Bounds from closed walks for the mass-imbalanced Hubbard model on the ladder with decorated rungs at n = 1

Spin-½ electrons move on an infinite one-dimensional lattice with sites A, B and C in each cell. Each cell's bonds, with the far end's cell offset in brackets, are of two types:
  α (legs): A–A(1), C–C(1)
  β (rungs): A–B, B–C
Coordination numbers are 3 for A and C, and 2 for B.

  H = Σ_bonds [−t↑ T↑_ij − t↓ T↓_ij] + Σ_sites U d_i,

with T↑_ij = c†_i↑ c_j↑ + h.c., T↓_ij = c†_i↓ c_j↓ + h.c., n_i = n_i↑ + n_i↓ and d_i = n_i↑ n_i↓. Here t↑ = 1, t↓ = 0.5 and U = 4. There is n = 1 electron per site, with any magnetization, and e is the ground-state energy per site. What do closed walks prove about e and ⟨d⟩?

Bounds are rounded outwards (lower ones down, upper ones up). Gaps come from the printed bounds, as does the percentage after “at least”, which is rounded down.

The Langer–Mattis bound. The lattice is bipartite, so averaging over particle–hole conjugation makes every ⟨n_iσ⟩ = ½. Then b_iσ = (2n_i,−σ − 1)c_iσ has {b, b†} = 1 and ⟨{c, b†}⟩ = 0, so c and b obey Pauli's principle as two orbitals would. Since d = (c†b + b†c)/4 + n_σ/2, H is quadratic in them apart from U/4 per site, and a level ε of the spin-up hopping matrix gives the block [[ε, 2/3], [2/3, 0]] for spin up and 0.5 times that for spin down, with U shared in the ratio of the hoppings. Filling the negative levels gives
  e ≥ 1 − avg √(0.5625ε² + 1),
where avg is the mean over that matrix's spectrum. The Fermi sea of the mean hopping in a staggered magnetic field ±Δ has ⟨d_i⟩ = ¼ − m_i², m_i being its staggered shift of ⟨n_i↑⟩. With |U|m² ≥ 2Δm − Δ²/|U|,
  e ≤ 1 + Δ²/4 − avg √(0.5625ε² + Δ²).

At wave number k the levels solve ε³ + (4 cos k)ε² + (2 cos 2k)ε − 4 cos k = 0. Let w count the walks of j steps to each site. Then Σw², averaged over the start, is M_2j = avg ε^2j.
  From A (and likewise C), by j:
    1: 1 on A(−1), B, A(1). Σw² = 3.
    2: 3 on A; 1 on A(−2), B(−1), C, B(1), A(2). Σw² = 14.
    3: 5 on A(−1), A(1); 4 on B; 2 on C(−1), C(1); 1 on A(−3), B(−2), B(2), A(3). Σw² = 78.
    4: 14 on A; 8 on C; 7 on A(−2), B(−1), B(1), A(2); 3 on C(−2), C(2); 1 on A(−4), B(−3), B(3), A(4). Σw² = 478.
    5: 28 on A(−1), A(1); 22 on B; 18 on C(−1), C(1); 10 on B(−2), B(2); 9 on A(−3), A(3); 4 on C(−3), C(3); 1 on A(−5), B(−4), B(4), A(5). Σw² = 3098.
    6: 78 on A; 58 on C; 47 on A(−2), A(2); 46 on B(−1), B(1); 32 on C(−2), C(2); 13 on B(−3), B(3); 11 on A(−4), A(4); 5 on C(−4), C(4); 1 on A(−6), B(−5), B(5), A(6). Σw² = 20780.
  From B, by j:
    1: 1 on A, C. Σw² = 2.
    2: 2 on B; 1 on A(−1), C(−1), A(1), C(1). Σw² = 8.
    3: 4 on A, C; 2 on B(−1), B(1); 1 on A(−2), C(−2), A(2), C(2). Σw² = 44.
    4: 8 on B; 7 on A(−1), C(−1), A(1), C(1); 2 on B(−2), B(2); 1 on A(−3), C(−3), A(3), C(3). Σw² = 272.
    5: 22 on A, C; 14 on B(−1), B(1); 10 on A(−2), C(−2), A(2), C(2); 2 on B(−3), B(3); 1 on A(−4), C(−4), A(4), C(4). Σw² = 1772.
    6: 46 on A(−1), C(−1), A(1), C(1); 44 on B; 20 on B(−2), B(2); 13 on A(−3), C(−3), A(3), C(3); 2 on B(−4), B(4); 1 on A(−5), C(−5), A(5), C(5). Σw² = 11888.
So M_2 = (2 × 3 + 2)/3 = 8/3, M_4 = (2 × 14 + 8)/3 = 12, M_6 = (2 × 78 + 44)/3 = 200/3, M_8 = (2 × 478 + 272)/3 = 1228/3, M_10 = 2656 and M_12 = 17816.

In x = ε², the square root has negative even derivatives and positive odd ones. So Gauss's quadrature overestimates its mean, and Radau's, with an extra node at x = 0, underestimates it.
  One Gauss node, at M_2: e ≥ 1 − √(0.5625 × 8/3 + 1) ≥ −0.5812.
  One Radau node, at M_4/M_2 = 4.5 with weight M_2²/M_4 = 16/27, and Δ = 1.7: 1 + 0.7225 − (11/27) × 1.7 − (16/27)√(0.5625 × 4.5 + 2.89) gives e ≤ −0.3498.
More nodes are zeros of the orthogonal polynomials P_(j+1) = εP_j − a_j P_(j−1), with a_j = 8/3, 11/6, 57/22, 322/209, 7150/3059, 128991/104650. Each sum is of weight × square root, and its bound is certified from unrounded values.
  Gauss, to M_6: 11x² − 78x + 76 = 0 at 1.16614 and 5.92477; 0.68467 × 1.28684 + 0.31533 × 2.08151 ≈ 1.53742, so e ≥ −0.5375.
  Radau, to M_8, Δ = 1.7: 19x² − 164x + 263 = 0 at 2.12857 and 6.50301; 0.20406 × 1.70000 + 0.57364 × 2.02171 + 0.22230 × 2.55889 ≈ 2.07548, so e ≤ −0.3529.
  Gauss, to M_10: 161x³ − 1766x² + 4897x − 2600 = 0 at 0.69334, 3.37560 and 6.90000; 0.47394 × 1.17898 + 0.36652 × 1.70258 + 0.15954 × 2.20936 ≈ 1.53528, so e ≥ −0.5353.
  Radau, to M_12, Δ = 1.7: 650x³ − 7931x² + 26686x − 21587 = 0 at 1.18683, 3.97499 and 7.03972; 0.10483 × 1.70000 + 0.47043 × 1.88616 + 0.28770 × 2.26405 + 0.13704 × 2.61722 ≈ 2.07555, so e ≤ −0.3530.
Walks of 16, 24 or 32 steps give −0.5352 ≤ e ≤ −0.3530, in <0.1 s. By Radau's rule the lower formula is at most −0.5351.

Anderson's bound instead spreads one cell of H − μN over equivalent terms of an operator h on the sites A0 A1 B1 A2 B2 A3, numbered from 1, and takes its lowest level over all particle numbers. Sites are named by position, so B1 is site B of cell 1. The best weights, at μ = 1.97, round to
  h = −0.48(T↓_12 + T↓_46)/2 − 0.52 T↓_24 − (T↓_23 + T↓_45)/2 − 0.95(T↑_12 + T↑_46)/2 − 1.05 T↑_24 − 2(T↑_23 + T↑_45)/2 − 0.02(d_1 + d_6)/2 + 8.02(d_2 + d_4)/2 + 4(d_3 + d_5)/2 + 0.04(n_1 + n_6)/2 − 3.98(n_2 + n_4)/2 − 1.97(n_3 + n_5)/2.
With 0, 1, 2, … electrons the lowest levels are about 0.00, −3.50, −5.52, −6.77, −7.565, −7.571, −7.573, −7.541, −7.51, −6.68, −5.40, −3.35, 0.18. The proved minimum gives e ≥ [−7.5727 + 1.97 × 3]/3 ≥ −0.5543.
Below, U varies, and the best bounds' gap is relative to |upper bound|.
U | Langer–Mattis | cluster | upper bound | gap
1 | −0.8946 | −0.9975 | −0.8552 | 4.6%
2 | −0.7392 | −0.8132 | −0.6156 | 20%
4 | −0.5352 | −0.5543 | −0.3530 | 52%
8 | −0.3311 | −0.3101 | −0.1845 | 68%
16 | −0.1808 | −0.1589 | −0.0933 | 70%
The cluster is better at U = 8 and 16. At large U the two formulas tend to −3/|U| and −1.5/|U|.

At U = 4, a matrix-product state of bond dimension 100 improves the upper bound to −0.4323, so at least 43% of the gap between the two 32-step bounds lies on the upper side. Thus −0.5352 ≤ e ≤ −0.4323. The lower bound comes from walks of 32 steps, by a separate certificate that is not shown. Since e is concave in U with slope ⟨d⟩, the chord to U = 8 gives ⟨d⟩ ≥ (−0.3101 + 0.4323)/4 ≥ 0.030, and that to U = 2 gives ⟨d⟩ ≤ (−0.4323 + 0.7392)/2 ≤ 0.154. Uncertified, the lower formula's slope is 0.077, and the best trial state has 0.087.